Magnetization steps of spins 1 on a ring of 12

All 12 sites have spin s = 1. H = Σ J Sᵢ·Sⱼ over 12 bonds:
J = 1 on 1–2, 1–12, 2–3, 3–4, 4–5, 5–6, 6–7, 7–8, 8–9, 9–10, 10–11, 11–12
Bound the lowest energy E(S) of each total spin. With M the total Sᶻ, which M are provably the ground state's in H − hM?

Bounds on E(S) are rounded outwards (lower ones down, upper ones up). Gaps, steps and percentages come from the printed numbers.

The polarized state has E(12) = 12×1 = 12. A magnon Σ uᵢS⁻ᵢ lowers this by ε if εuᵢ = Σⱼ J sⱼ(uᵢ − uⱼ). Here Σⱼ J sⱼ is 2 on every site, which leads to ε(ε − 1)²(ε − 2)²(ε − 3)²(ε − 4)(ε² − 4ε + 1)² = 0. The largest ε is 4. With each spin split into 2s spins 1/2, magnons are bosons whose hard cores and SᶻSᶻ repulsion (J > 0) only raise the energy, so E(12 − k) ≥ 12 − 4k, and ε is the saturation field. A mode with this ε has u = 1 on {1,3,5,7,9,11} and −1 on {2,4,6,8,10,12}.

For S = 4, split H − 2M into solvable pieces and their symmetry images, whose minima add up to a lower bound. S(A) sums the spins on the sites A, and a ⊗ b → c gives the sizes of two spins and of their sum. M′ is a piece's own M:
  S₁·S₂ − M′ is least at 1 ⊗ 1 → 0: −2 − 1×0 = −2 [12 images]
The pieces' fields total 2×1 = 2 on every site. The sum is −12×2 = −24, so at M = S, E(S) ≥ −24 + 2S.

A moment bound minimizes ⟨H⟩ requiring only ⟨O†O⟩ ≥ 0 for spin polynomials O of a given degree (at degree 3, scalars and vectors on connected sites), and that S² acts as S(S+1) in the moments used. From degree 2 it also uses two facts about a sector's lowest state: ⟨[H, Sᵢ·Sⱼ×Sₖ]⟩ = 0, and ⟨[O, [H, O]]⟩ ≥ 0 for O = Σ c Sᵢ·Sⱼ. At S = 4 the sizes are 6 (<0.1 s), 126 (0.2 s) and 215 (0.2 s) moments. Certified bounds on E(S), with the pieces retuned for each S:
S | multiplets | magnons ≥ | pieces ≥ | degree 1 ≥ | degree 2 ≥ | degree 3 ≥ | trial ≤
11 | 11 | 8.000 | 8.000 | −2.001 | 7.680 | 7.978 | 8.000
10 | 66 | 4.000 | 4.000 | −5.667 | 3.691 | 4.028 | 4.136
9 | 274 | 0.000 | 0.000 | −9.001 | 0.036 | 0.361 | 0.524
8 | 869 | −4.000 | −4.000 | −12.001 | −3.282 | −2.969 | −2.767
7 | 2211 | −8.000 | −8.000 | −14.667 | −6.261 | −5.952 | −5.724
6 | 4642 | −12.000 | −12.000 | −17.001 | −8.897 | −8.604 | −8.359
5 | 8162 | −16.000 | −14.000 | −19.001 | −11.184 | −10.918 | −10.672
4 | 12,078 | −20.000 | −16.000 | −20.667 | −13.116 | −12.886 | −12.652
3 | 14,938 | −24.000 | −18.000 | −22.001 | −14.685 | −14.498 | −14.278
2 | 15,026 | −28.000 | −18.000 | −23.001 | −15.871 | −15.730 | −15.529
1 | 11,298 | −32.000 | −18.000 | −23.667 | −16.649 | −16.545 | −16.385
0 | 4213 | −36.000 | −18.000 | −24.001 | −17.019 | −16.917 | −16.869

Relative to the spectrum's width, about 12 + 16.869 = 28.869, the worst gaps to the trial energies are 66% for magnons (at S = 0), 13% for pieces (at S = 3), 35% for degree 1 (at S = 11), 1.9% for degree 2 (at S = 6) and 0.85% for degree 3 (at S = 5).

M = S is lowest wherever its trial energy − hS is below the lower bound − hS′ of every other spin S′. That proves these steps below saturation:
  M = 0 between h = 0 and −16.545 + 16.869 = 0.324
  M = 1 between h = −16.385 + 16.917 = 0.532 and −15.73 + 16.385 = 0.655
  M = 2 between h = −15.529 + 16.545 = 1.016 and −14.498 + 15.529 = 1.031
  M = 9 between h = 0.524 + 2.969 = 3.493 and 4.028 − 0.524 = 3.504
  M = 10 between h = 4.136 − 0.361 = 3.775 and 8 − 4.136 = 3.864
  M = 11 between h = 8 − 4.028 = 3.972 and 12 − 8 = 4
The widest of these, at M = 0, spans 8.1% of the saturation field. The table leaves M = 3, 4, 5, 6, 7 and 8 undecided. The graph is bipartite, so Lieb–Mattis gives S = 0 at h = 0 without any numerics.